The scattering length of the potential e^(−r²) + 20e^(−16r²) in the s wave, bounded by its Born series

In the continuum in three dimensions, H = −∇² + g v(r) (ħ = 1, mass ½), with v(r) = e^(−r²) + 20e^(−16r²). At zero energy and ℓ = 0 the radial function R approaches 1 − a/r. How tightly do N Born terms confine a at g = 4 and g = −1.1, and what changes with ℓ = 1?

Bounds are rounded outwards (lower ones down, upper ones up), as is the limit on the eigenvalues x, but coefficients in formulas go to the nearest. Percentages, except shares of μ, come from the printed numbers.

In the Born series a = m₀g − m₁g² + m₂g³ − …, each order inserts v and the zero-energy Green function 1/max(r, s) once more. Piecewise Taylor polynomials enclose these nested integrals in 0.4 s:

m₀ = ∫ r² v dr = 21√π/64 ≈ 0.5815864
m₁ ≈ 0.3521997, m₂ ≈ 0.2441956, m₃ ≈ 0.1745579, m₄ ≈ 0.1256999, m₅ ≈ 0.09068020, m₆ ≈ 0.06544597

These are moments of a positive measure μ on the eigenvalues x of the Birman–Schwinger kernel K = √v (−∇²)⁻¹ √v, and a = ∫ g dμ/(1 + gx). Here Tr K = 9/8 = 1.125 and Tr K² ≈ 0.56027, which exceeds each x², so 0 < x < 1/1.33. For g > −1.33, Jensen's inequality for dμ shows that 0.581586g/(1 + 0.605585g) is below a for repulsion and above it for attraction. For x dμ it gives a ≤ 0.581586g − 0.352200g²/(1 + 0.693344g). For (1 − 1.33x)dμ, whose mean is (m₁ − 1.33m₂)/(m₀ − 1.33m₁) ≈ 0.242306, it gives a ≥ 0.166970g/(1 + 0.242306g) + 0.414617g/(1 + 100g/133). With m₀m₂ − m₁² ≈ 0.017976, m₀m₃ − m₁m₂ ≈ 0.015515 and m₁m₃ − m₂² ≈ 0.0018477, the two-point Gauss rule sharpens the first formula to (0.581586g + 0.149755g²)/(1 + 0.863078g + 0.102788g²). Decimals are shown rounded, while these formulas, the Born sums and the bounds use unrounded ones. The tables use such rules for N moments, fixing nodes at the ends of the range as needed (Radau, Lobatto), and gaps are relative to a as found by direct integration.

At g = 4 the series diverges, its radius being below m₀/m₁ ≈ 1.651:
N | Born sum | lower | upper | gap
1 | 2.326 | 0.580 | 2.33 | 225%
2 | −3.309 | 0.679 | 0.921 | 31%
3 | 12.32 | 0.752 | 0.833 | 10%
4 | −32.37 | 0.7745 | 0.801 | 3.4%
5 | 96.35 | 0.7755 | 0.77826 | 0.35%
6 | −275.1 | 0.777726 | 0.77810 | 0.048%
7 | 797.2 | 0.777734 | 0.7777574 | 0.0030%
Direct integration (uncertified) gives 0.7777546, so the upper bound has 88% of the slack at N = 4.

At g = −1.1 the sector has no bound state, since 1.1 < 1.33:
N | Born sum | lower | upper | gap
1 | −0.6397 | −3.70 | −0.63 | 117%
2 | −1.066 | −3.11 | −1.91 | 46%
3 | −1.391 | −2.89 | −2.43 | 17%
4 | −1.647 | −2.80 | −2.6204 | 6.8%
5 | −1.849 | −2.658 | −2.62827 | 1.1%
6 | −2.010 | −2.6306 | −2.6286944 | 0.072%
7 | −2.137 | −2.628746 | −2.62870347 | 0.0016%
Direct integration (uncertified) gives −2.62870377, so the four-term sum misses by 37% and the Gauss rule by 0.32%.

With ℓ = 1, R approaches r − a/r²:
m₀ = ∫ r⁴ v dr/3 = 261√π/2048 ≈ 0.2258840
m₁ ≈ 0.01469113, m₂ ≈ 0.001368609, m₃ ≈ 0.0001491926
Now Tr K = 3/8 = 0.375 and Tr K² ≈ 0.026684, so 0 < x < 1/6.1. For g > −6.1, 0.190299g/(1 + 0.0465452g) + 0.0355852g/(1 + 10g/61) ≤ a ≤ 0.225884g − 0.0146911g²/(1 + 0.0931588g). At g = 4 that is 0.7276 ≤ a ≤ 0.7323, around the integrated 0.73006, a gap of 0.64% instead of 10%. The Gauss rule (0.225884g + 0.0182140g²)/(1 + 0.145673g + 0.00341543g²) gives a ≥ 0.72981. Numerically, the largest x is 1/7.344 instead of 1/1.385, and its share of μ 20% instead of 80%.